Is there a gap in a qutrit chain with the moves 02 ↔ 12 and 10 ↔ 20 ↔ 21?

Each site of an infinite chain has the states |0⟩, |1⟩, |2⟩, and H = Σhᵢ, where hᵢ acts on 2 consecutive sites as P₁ + 2P₂ + P₃, with orthogonal projectors on
P₁: 3|02⟩ − 2|12⟩
P₂: 2|10⟩ − |20⟩ − |21⟩
P₃: |01⟩
Bound Δ, the infimum of the positive spectrum over all finite defects and domain walls between zero-energy states.

All bounds are rounded outwards (lower ones down, upper ones up). The percentage width comes from the printed bounds, as does the percentage after “at least”, which is rounded down.

Up to period 3, the repeating patterns on which no term acts are 0, 1 and 2.

Upper bounds. H maps a finite defect in such patterns only to other shapes and positions of it, and any positive level among these is at least Δ (z is the Bloch phase per step, tried at ±1). A search of hundreds of defects for low levels gave these examples:
- …000 111… cannot move. On it H = 1.
- …222 000… and …222 1 000… form a closed class, which travels in steps of 1. On it 3H = [[1,−2+z⁻¹], [−2+z,5−2z−2z⁻¹]]. At z = 1 there is 1 zero mode, and the next level is 2/3.
- …000 222… and …000 1 222… form a closed class, which stays in place. On it 13H = [[9,−6], [−6,17]]. Here the lowest level is (13 − 2√13)/13 ≤ 0.4453.
- …222 0 222… reaches more than 1000 shapes. Keeping 3, 10, 40, 200, 1000 of them, always adding the narrowest neighbour (widths up to 2, 3, 11, 51, 251), and minimizing ⟨H²⟩/⟨H⟩, which ignores zero modes, gives Δ ≤ 0.677, 0.108, 0.0495, 0.0495, 0.0495.

On 3 sites, h₁+h₂ splits the strings on which it acts into connected classes:
001 (and 1 more with this spectrum): 1
002 012: [[9,−6], [−6,17]]/13, characteristic polynomial 13x² − 26x + 9, eigenvalues (13 − 2√13)/13, (13 + 2√13)/13
010 020 021 110 120 121: [[91,−26,−26,0,0,0], [−26,40,13,0,−18,0], [−26,13,40,0,0,−18], [0,0,0,52,−26,−26], [0,−18,0,−26,25,13], [0,0,−18,−26,13,25]]/39, characteristic polynomial x(x − 1)(117x⁴ − 702x³ + 1287x² − 702x + 32), eigenvalues 0, 0.0501, 0.869, 1, 2.13, …
022 122: [[9,−6], [−6,4]]/13, eigenvalues 0, 1
100 200 210 220 221: [[4,−2,−2,0,0], [−2,1,1,0,0], [−2,1,5,−2,−2], [0,0,−2,1,1], [0,0,−2,1,1]]/3, eigenvalues 0 (×3), 4/3, 8/3
101 201 211: [[7,−2,−2], [−2,4,1], [−2,1,1]]/3, characteristic polynomial (x − 1)(3x² − 9x + 1), eigenvalues (9 − √69)/6, 1, (9 + √69)/6
102 112 202 212: [[79,−18,−26,−26], [−18,12,0,0], [−26,0,40,−5], [−26,0,−5,25]]/39, characteristic polynomial x(x − 1)(39x² − 117x + 41), eigenvalues 0, 0.405, 1, 2.59

Lower bounds. Let εₘ be the least nonzero level of m consecutive terms with open ends. Terms more than 1 apart commute, so their products are ≥ 0, and ‖h‖ ≤ 2. Squaring the block and adding its translates, as Knabe did, then gives Δ ≥ (mεₘ − 2)/(m − 1), which no length below makes positive. More flexibly, a semidefinite program makes Σᵢⱼhᵢhⱼ/(m − |i − j|) − γΣhᵢ/m + Y⊗1 − 1⊗Y ≥ 0 on the block, where Y acts on the excited states of m − 1 terms, within each class of strings that they connect. Over all translates Y cancels and only distant products are missing, so H² ≥ γH and Δ ≥ γ.
m | largest matrix | εₘ ≥ | in the class of | unknowns in Y | γ | seconds
2 | 6 | 0.0500 | 010 | 3 | fails (≈ −1.1) | 0.02
3 | 12 | 0.0328 | 0102 | 36 | fails (≈ −0.13) | 0.03
4 | 24 | 0.0328 | 01010 | 259 | 0.0186 | 0.2
5 | 48 | 0.0328 | 010100 | 1625 | 0.0473 | 2
6 | 96 | 0.0328 | 0101000 | – | not run | 0.2
7 | 192 | 0.0328 | 01010000 | – | not run | 0.8

What mattered at m = 5. Each version of that inequality is limited by a worst block state (uncertified), whose products at distance 0, 1, … add up to about the best γ, in units of its energy. With Y = 0 it has 59, 38, 3, <1, ≈0% of its energy on successive terms, whereas Y forces equal shares.
version | % of its energy in the leading parts of h | products by distance | γ
Y = 0 | P₃: 47, P₂: 41, P₁: 12 | 1.408, −1.742, 0.043, 0.002, 0.0001 | none
no products beyond distance 1 | P₂: 36, P₁: 36, P₃: 28 | 1.363, −1.638 | none
full | P₁: 55, P₂: 32, P₃: 13 | 1.3192, −1.4480, 0.1531, 0.0165, 0.0066 | 0.0473

So 0.0473 ≤ Δ ≤ 0.0495, a width of 4.4% of the upper bound. The level ε₇ ≤ 0.0329, with 48, 39, 13, ≈0, ≈0, ≈0, ≈0% of its energy on successive terms (averaged over its degenerate states), lies at least 30% below Δ: the ends put it inside the bulk gap.